A rational local energy for a sech-type well on the line

(a) A particle on the line has H = −d²/dx² + V with V = −4 sech²x + 2 sech⁴x − 2 sech⁶x (ħ²/2m = 1). E₀ is its lowest energy. Bound E₀ by Barta's inequality, with a polynomial factor in the positive function, and by a trial state.
(b) As in (a), with V = −20 sech²x + 2 sech⁴x − 2 sech⁶x.

Bounds are rounded outwards (lower ones down, upper ones up). Gaps and percentages come from the rounded numbers as printed.

(a) The ground state has no node, so work among even states. Put y = sech²x ∈ (0, 1], so that y′ = −2y tanh x, tanh²x = 1 − y and V = −4y + 2y² − 2y³.

If ψ > 0 and U = Hψ/ψ, the energy of any gψ is ∫ψ²(g′² + Ug²), so E₀ ≥ inf U.

Take ψ = φ = (sech x)^(25/16). Then
  ψ′/φ = −(25/16) tanh x
  ψ″/φ = 625/256 − 1025y/256
  U = −625/256 + y/256 + 2y² − 2y³
  U + 625/256 = y/256 + 2y² − 2y³ = 2y²(1 − y) + y/256 ≥ 0
so E₀ ≥ −625/256 > −2.4415.

Take ψ = (1 + y/5)φ with φ = (sech x)^(27/20). Then
  ψ′/φ = (−27/20 − 67y/100) tanh x
  ψ″/φ = 729/400 − 116y/125 − 5829y²/2000
  U = (−729/400 − 384y/125 + 8229y²/2000 − 8y³/5 − 2y⁴/5)/(1 + y/5)
  (5 + y)(U + 233/100) = 203/80 − 1303y/100 + 8229y²/400 − 8y³ − 2y⁴ = (y − 9/20)²[(1 − y)(59/5 + 2y) + 93/400] + (1/8)(y − 173/200)² + 473/64000 ≥ 0
so E₀ ≥ −233/100 = −2.33.

Upper bound. The mean energy of any trial state is at least E₀. The state ψ = (sech x)^a has ⟨yⁿ⁺¹⟩/⟨yⁿ⟩ = 2(a + n)/(2a + 2n + 1), and kinetic energy a²/(2a + 1). So ⟨H⟩ = a²/(2a + 1) − 8a/(2a + 1) + 8a(a + 1)/((2a + 1)(2a + 3)) − 16a(a + 1)(a + 2)/((2a + 1)(2a + 3)(2a + 5)), which has a minimum near a = 1.57, and a = 8/5 gives E₀ ≤ 64/105 − 64/21 + 832/651 − 9984/8897 < −2.2822.

So −2.3300 ≤ E₀ ≤ −2.2822, a gap of 2.8% of the zero-point energy (1.72). Numerically (uncertified) E₀ ≈ −2.28314. On the same scale the lower bounds −2.4415 and −2.3300 miss it by 9.2% and 2.7%, and the upper by 0.055%.

(b) Put y = sech²x ∈ (0, 1], so that y′ = −2y tanh x, tanh²x = 1 − y and V = −20y + 2y² − 2y³.

Take ψ = φ = sech⁴x. Then
  ψ′/φ = −4 tanh x
  ψ″/φ = 16 − 20y
  U = −16 + 2y² − 2y³
  U + 16 = 2y² − 2y³ = 2y²(1 − y) ≥ 0
so E₀ ≥ −16.

Take ψ = (1 + 3y/16)φ with φ = (sech x)^(19/5). Then
  ψ′/φ = (−19/5 − 87y/80) tanh x
  ψ″/φ = 361/25 − 4773y/400 − 1479y²/200
  U = (−361/25 − 3227y/400 + 1129y²/200 − 13y³/8 − 3y⁴/8)/(1 + 3y/16)
  (16 + 3y)(U + 7943/500) = 2892/125 − 40711y/500 + 2258y²/25 − 26y³ − 6y⁴ = (y − 3/4)²[(1 − y)(41 + 6y) + 9359/117000] + (1682/14625)(y − 231/464)² ≥ 0
so E₀ ≥ −7943/500 = −15.886.

Upper bound. The state ψ = (sech x)^a has ⟨yⁿ⁺¹⟩/⟨yⁿ⟩ = 2(a + n)/(2a + 2n + 1), and kinetic energy a²/(2a + 1). So ⟨H⟩ = a²/(2a + 1) − 40a/(2a + 1) + 8a(a + 1)/((2a + 1)(2a + 3)) − 16a(a + 1)(a + 2)/((2a + 1)(2a + 3)(2a + 5)), which has a minimum near a = 4.06, and a = 65/16 gives E₀ ≤ 4225/2336 − 1300/73 + 10530/6497 − 68094/45479 < −15.87608.

So −15.88600 ≤ E₀ ≤ −15.87608, a gap of 0.24% of the zero-point energy (4.12). Numerically (uncertified) E₀ ≈ −15.876210. On the same scale the lower bounds −16.00000 and −15.88600 miss it by 3.0% and 0.24%, and the upper by 0.0032%.